When does the triangular well first bind in the s wave? Pointwise and averaged bounds

Take H = −∇² − g v(r) (ħ = 1, mass ½) in the continuum in three dimensions, with v(r) = 1 − r for r < 1 and v = 0 beyond. Bound states with ℓ = 0 appear at g = g₁, g₂, …. Write the radial function at zero energy as f, and bound g₁ by iterating from f₀ = 1. Compare the start 1 − r/2, and the case of ℓ = 1.

Bounds are rounded outwards (lower ones down, upper ones up), and Temple's parameter ρ is rounded down. Errors and gaps come from the printed numbers.

Let h = Gf be the bounded solution of −h″ − 2h′/r = v f on r ≤ 1 with h′(1) = −h(1), which joins on to the radial function 1/r outside. G has a positive kernel and eigenvalues 1/gⱼ, so g₁ lies between the extremes of f/Gf for any positive f (Collatz–Wielandt). Put fₙ₊₁ = Gfₙ.

v f₀ = 1 − r
f₁ = 1/6 − r²/6 + r³/12
f₀/f₁ has its minimum 1/(1/6) = 6 at r = 0, and has its maximum 1/(1/12) = 12 at r = 1. Indeed f₀ − 6f₁ = r²(2 − r)/2 ≥ 0.
v f₁ = 1/6 − r/6 − r²/6 + r³/4 − r⁴/12
f₂ = 1/45 − r²/36 + r³/72 + r⁴/120 − r⁵/120 + r⁶/504
f₁/f₂ has its minimum (1/6)/(1/45) = 15/2 = 7.5 at r = 0, and has its maximum (1/12)/(13/1260) = 105/13 ≈ 8.0769 at r = 1.
v f₂ = 1/45 − r/45 − r²/36 + r³/24 − r⁴/180 − r⁵/60 + 13r⁶/1260 − r⁷/504
f₃ = 37/12960 − r²/270 + r³/540 + r⁴/720 − r⁵/720 + r⁶/7560 + r⁷/3360 − 13r⁸/90720 + r⁹/45360
f₂/f₃ has its minimum (1/45)/(37/12960) = 288/37 ≈ 7.7838 at r = 0, and has its maximum (13/1260)/(17/12960) = 936/119 ≈ 7.8655 at r = 1. Then f₄ is found in the same way, but not written out.

G is symmetric, so aᵢ₊ⱼ = ∫₀¹ r² v fᵢ fⱼ dr depends only on i + j, and each aₖ/aₖ₊₁ is a Rayleigh quotient above g₁.
a₀ = 1/3 − 1/4 = 1/12 ≈ 0.08333333
a₁ = 1/18 − 1/24 − 1/30 + 1/24 − 1/84 = 13/1260 ≈ 0.01031746, a₀/a₁ = 105/13 ≈ 8.076923
a₂ = 1/135 − 1/180 − 1/180 + 1/144 − 1/1260 − 1/480 + 13/11340 − 1/5040 = 17/12960 ≈ 0.001311728, a₁/a₂ = 936/119 ≈ 7.865546
a₃ = 9301/55598400 ≈ 0.0001672890, a₂/a₃ = 72930/9301 ≈ 7.841092
a₄ = 30671/1437004800 ≈ 0.00002134370, a₃/a₄ = 3125136/398723 ≈ 7.837862

Temple's inequality needs a number ρ ≤ g₂. Here Tr G = ∫₀¹ r v dr = 1/6 ≈ 0.16667, so g₁ ≤ a₁/a₂ ≤ 7.866 gives g₂ ≥ 1/(1/6 − 1/7.866) ≥ 25.2. With ρ = 25.2, g₁ ≥ (ρaₖ₊₁ − aₖ)/(ρaₖ₊₂ − aₖ₊₁) if the numerator is positive, and k = 0 gives about 0.176667/0.0227381. The row for fₙ gives the extremes of fₙ₋₁/fₙ, and then Temple's lower and Rayleigh's upper bound from the unrounded moments up to a₂ₙ, each pair with its relative gap.

iterate | least ratio | greatest | gap/g₁ | Temple | Rayleigh | gap/g₁
f₁ | 6.00 | 12.00 | 77% | 7.769 | 7.866 | 1.2%
f₂ | 7.50 | 8.08 | 7.4% | 7.83640 | 7.83787 | 0.019%
f₃ | 7.783 | 7.866 | 1.1% | 7.837329 | 7.837358 | 0.00037%
f₄ | 7.8294 | 7.8411 | 0.15% | 7.83734709 | 7.83734764 | 7.0×10⁻⁶%

A validated node count gives 7.837347438 < g₁ < 7.837347440, and g₂ ≈ 55.98. Measured from the middle of that interval, the last step divided the least ratio's error by 6.8 and Rayleigh's by 53. Knowing g₂ ≥ 55.9 would raise Temple's bound at f₂ to 7.837335, and cut its error from 0.012% to 0.00016%.

Starting instead from f₀ = 1 − r/2:
v f₀ = 1 − 3r/2 + r²/2
f₁ = 1/8 − r²/6 + r³/8 − r⁴/40
f₀/f₁ has an interior minimum just above 7.5 at r ≈ 0.28, and has its maximum (1/2)/(7/120) = 60/7 ≈ 8.5714 at r = 1.
v f₁ = 1/8 − r/8 − r²/6 + 7r³/24 − 3r⁴/20 + r⁵/40
f₂ = 9/560 − r²/48 + r³/96 + r⁴/120 − 7r⁵/720 + r⁶/280 − r⁷/2240
f₁/f₂ has an interior minimum just above 7.777 at r ≈ 0.091, and has its maximum (7/120)/(149/20160) = 1176/149 ≈ 7.8926 at r = 1.
a₀ = 1/3 − 1/2 + 1/4 − 1/24 = 1/24 ≈ 0.04166667
a₁ = 1/24 − 3/64 − 1/48 + 1/16 − 71/1680 + 1/80 − 1/720 = 107/20160 ≈ 0.005307540, a₀/a₁ = 840/107 ≈ 7.850467
a₂ = 13/19200 ≈ 0.0006770833, a₁/a₂ = 2140/273 ≈ 7.838828
So a₁/a₂ gives g₁ ≤ 7.8389, an error of 0.020% instead of 0.37%, and f₁/f₂ lies between 7.777 and 7.893, a gap of 1.5% instead of 7.4%.

For ℓ = 1, the radial function is r f, −h″ − 4h′/r = v f with h′(1) = −3h(1), and aᵢ₊ⱼ = ∫₀¹ r⁴ v fᵢ fⱼ dr. From f₀ = 1:
v f₀ = 1 − r
f₁ = 1/18 − r²/10 + r³/18
f₀/f₁ has its minimum 1/(1/18) = 18 at r = 0, and has its maximum 1/(1/90) = 90 at r = 1. Indeed f₀ − 18f₁ = r²(9 − 5r)/5 ≥ 0.
v f₁ = 1/18 − r/18 − r²/10 + 7r³/45 − r⁴/18
f₂ = 11/5400 − r²/180 + r³/324 + r⁴/280 − 7r⁵/1800 + r⁶/972
f₁/f₂ has its minimum (1/18)/(11/5400) = 300/11 ≈ 27.273 at r = 0, and has its maximum (1/90)/(19/68040) = 756/19 ≈ 39.789 at r = 1.
a₀ = 1/5 − 1/6 = 1/30 ≈ 0.03333333
a₁ = 1/90 − 1/108 − 1/70 + 7/360 − 1/162 = 19/22680 ≈ 0.0008377425, a₀/a₁ = 756/19 ≈ 39.78947
a₂ = 2659/112266000 ≈ 0.00002368482, a₁/a₂ = 94050/2659 ≈ 35.37044
a₃ = 2263/3283780500 ≈ 6.891447×10⁻⁷, a₂/a₃ = 311103/9052 ≈ 34.36843
a₄ ≈ 2.021579×10⁻⁸, a₃/a₄ ≈ 34.08943
Tr G² = 2/2025 ≈ 0.00098765 and g₁ ≤ a₁/a₂ ≤ 35.38 allow ρ = 72.7. Temple's quotient at f₂ is about 0.0000264160/(7.80543×10⁻⁷), so the moments give 33.84 ≤ g₁ ≤ 34.09, while f₁/f₂ lies between 27.2 and 39.8. These gaps are 0.74% and 37% of the node count's g₁ ≈ 33.97.